The three lowest ⁴P° levels of Si¹¹⁺, by Lehmann's method

Si¹¹⁺ has three electrons around a clamped point nucleus of charge Z = 14. In the continuum, H = Σᵢ(pᵢ²/2 − 14/rᵢ) + Σᵢ<ⱼ 1/rᵢⱼ hartree. The sector ⁴P° has spin 3/2, L = 1 and odd parity, with multiplets at E₁ ≤ E₂ ≤ …. Enclose E₁, E₂ and E₃.

Bounds and ranges are rounded outwards (lower ends down, upper ends up), with c and η rounded up. Gaps and the last table's ranges come from the printed numbers.

For a large nuclear charge Z, first-order perturbation theory gives:
order as Z → ∞ | configuration | energy | at Z = 14
1 | 1s2s2p | −(3/4)Z² + 0.5465Z | −139.35
2 | 96.3% 1s2s3p, 2.5% 1s2p3d and 1.2% 1s2p3s | −(49/72)Z² + 0.3772Z | −128.11
3 | 96.9% 1s2p3s, 2.4% 1s2p3d and 0.7% 1s2s3p | −(49/72)Z² + 0.4026Z | −127.75
4 | 95.1% 1s2p3d, 3.0% 1s2s3p and 1.9% 1s2p3s | −(49/72)Z² + 0.4449Z | −127.16

Lehmann's method needs a proved count of the ⁴P° levels below some ρ. Bazley's inequality 1/r₁₂ ≥ P(P r₁₂ P)⁻¹P gives solvable Hamiltonians below H, where P projects on pairs from a set of hydrogenic and compact Slater-type orbitals. All omitted orbitals of each l are lowered to the first of them (marked ≥) and feel no repulsion, so the lowest state that uses one is infinitely degenerate, and caps every bound.
orbitals | states | cap (core + omitted orbitals) | E₁ ≥ | E₂ ≥ | E₃ ≥ | E₄ ≥
no repulsion | – | – | −147 | −133.389 | −133.389 | −133.389
1s–3s, 2p–3p, 3d | 16 | ³S + ≥4p at −126.308 | −140.323 | −128.881 | −128.565 | −128.071
1s–3s, 2p–3p, 3d + 2 compact | 42 | ³S + ≥4p at −126.102 | −139.842 | −128.534 | −128.221 | −127.819
1s–4s, 2p–4p, 3d–4d + 5 compact | 275 | ³S + ≥5p at −123.854 | −139.661 | −128.350 | −128.018 | −127.603
1s–4s, 2p–4p, 3d–4d + 25 compact | 3825 | ³S + ≥5p at −123.840 | −139.604 | −128.297 | −127.952 | −127.450
1s–6s, 2p–6p, 3d–6d, 4f + 25 compact | 7006 | ³S + ≥7p at −121.920 | −139.604 | −128.297 | −127.952 | −127.449

From above, 500 Gaussians exp(−Σ aᵢⱼ rᵢ·rⱼ) times one component of a vector u, with u linear in the rᵢ, projected on ⁴P°, give E₁ ≤ −139.593750, E₂ ≤ −128.2910 and E₃ ≤ −127.9446. E₁ and E₂ are at least 11 apart; E₂ and E₃ are at least 0.33 apart; E₃ and E₄ are at least 0.49 apart. So exactly three levels lie below ρ = −127.449.

If (H − x)(H − ρ)/(H + c) is negative on a j-dimensional trial space, with H + c > 0, at least j levels lie between x and ρ. For normalized Ritz vectors ψᵢ with values Uᵢ, the inverse is needed only on Rᵢ = (H − Uᵢ)ψᵢ, and only from above (Goerisch). Split H into kinetic and potential energy, T + V. In this sector H ≥ −139.604, so a dilation gives 0.77T + V ≥ −139.604/0.77. Hence H + c ≥ 0.23(T + 40) for c = 190.6 ≥ 0.23 × 40 + 139.604/0.77. Heat kernels then give a matrix η ≥ ⟨Rᵢ,(T + 40)⁻¹Rⱼ⟩. As (ρ + c)/0.23 ≤ 275, level i loses about 275ηᵢᵢ/(ρ − Uᵢ) while that is well below the spacings. Otherwise a higher vector's loss can drag down the levels beneath it. The proved bounds solve the whole 3×3 problem, in ball arithmetic.
20 Gaussians (1.3 s):
  U₁ = −139.433, ‖R₁‖² = 3120, η₁₁ = 0.123, proved E₁ ≥ −185.6
  U₂ = −128.087, ‖R₂‖² = 3370, η₂₂ = 0.131, proved E₂ ≥ −157.8
  U₃ = −127.558, ‖R₃‖² = 5660, η₃₃ = 0.291, proved E₃ ≥ −141.9
60 Gaussians (3.5 s):
  U₁ = −139.584, ‖R₁‖² = 1550, η₁₁ = 0.00820, proved E₁ ≥ −139.773
  U₂ = −128.266, ‖R₂‖² = 1550, η₂₂ = 0.0133, proved E₂ ≥ −132.72
  U₃ = −127.922, ‖R₃‖² = 1410, η₃₃ = 0.00894, proved E₃ ≥ −132.42
200 Gaussians (19 s):
  U₁ = −139.59337, ‖R₁‖² = 389, loss ≈ 275 × 4.10×10⁻⁴/12.1 = 0.0093, proved E₁ ≥ −139.60264
  U₂ = −128.290, ‖R₂‖² = 391, loss ≈ 275 × 5.92×10⁻⁴/0.841 = 0.19, proved E₂ ≥ −128.492
  U₃ = −127.943, ‖R₃‖² = 387, loss ≈ 275 × 6.93×10⁻⁴/0.494 = 0.39, proved E₃ ≥ −128.317
500 Gaussians (120 s):
  U₁ = −139.593750, ‖R₁‖² = 71.7, loss ≈ 275 × 1.93×10⁻⁵/12.1 = 4.4×10⁻⁴, proved E₁ ≥ −139.594187
  U₂ = −128.2910, ‖R₂‖² = 82.9, loss ≈ 275 × 3.55×10⁻⁵/0.842 = 0.012, proved E₂ ≥ −128.3026
  U₃ = −127.9446, ‖R₃‖² = 140, loss ≈ 275 × 3.96×10⁻⁵/0.496 = 0.022, proved E₃ ≥ −127.9666

Lower bounds with 500 Gaussians, and gaps relative to binding energies of about 19.7, 8.37 and 8.03:
method | E₁ | E₂ | E₃
comparison Hamiltonian | −139.604 (0.052%) | −128.297 (0.072%) | −127.952 (0.092%)
Lehmann without the weight 1/(H + c) | −410 (1400%) | −226.7 (1200%) | −145.5 (219%)
one vector, ρ = the next comparison level | −139.594213 (0.0024%) | −128.3195 (0.34%) | −127.9666 (0.27%)
one vector, ρ = the bound just proved for the level above | −139.594214 (0.0024%) | −128.3207 (0.35%) | −127.9666 (0.27%)
all three vectors together | −139.594187 (0.0022%) | −128.3026 (0.14%) | −127.9666 (0.27%)
For E₁, moving ρ from −128.297 to −127.449 by including the higher vectors hardly changes the gap.

The ⁴P° continuum starts at the lowest ³S level of Si¹²⁺, which a separate calculation puts in [−119.91680, −119.91677]. The best enclosures follow, with each binding energy also written as 72/ν². The last two columns are the trial states', and uncertified.
i | Eᵢ | Eᵢ − E₁ | binding | ν | ⟨Σrᵢ⟩ | repulsion
1 | [−139.594187, −139.593750] | 0 | [19.67695, 19.67742] | [1.912855, 1.912879] | 0.950 | 7.159
2 | [−128.297, −128.2910] | [11.2967, 11.3032] | [8.3742, 8.3803] | [2.9311, 2.9323] | 1.55 | 4.913
3 | [−127.952, −127.9446] | [11.6417, 11.6496] | [8.0278, 8.0353] | [2.9934, 2.9949] | 1.54 | 5.251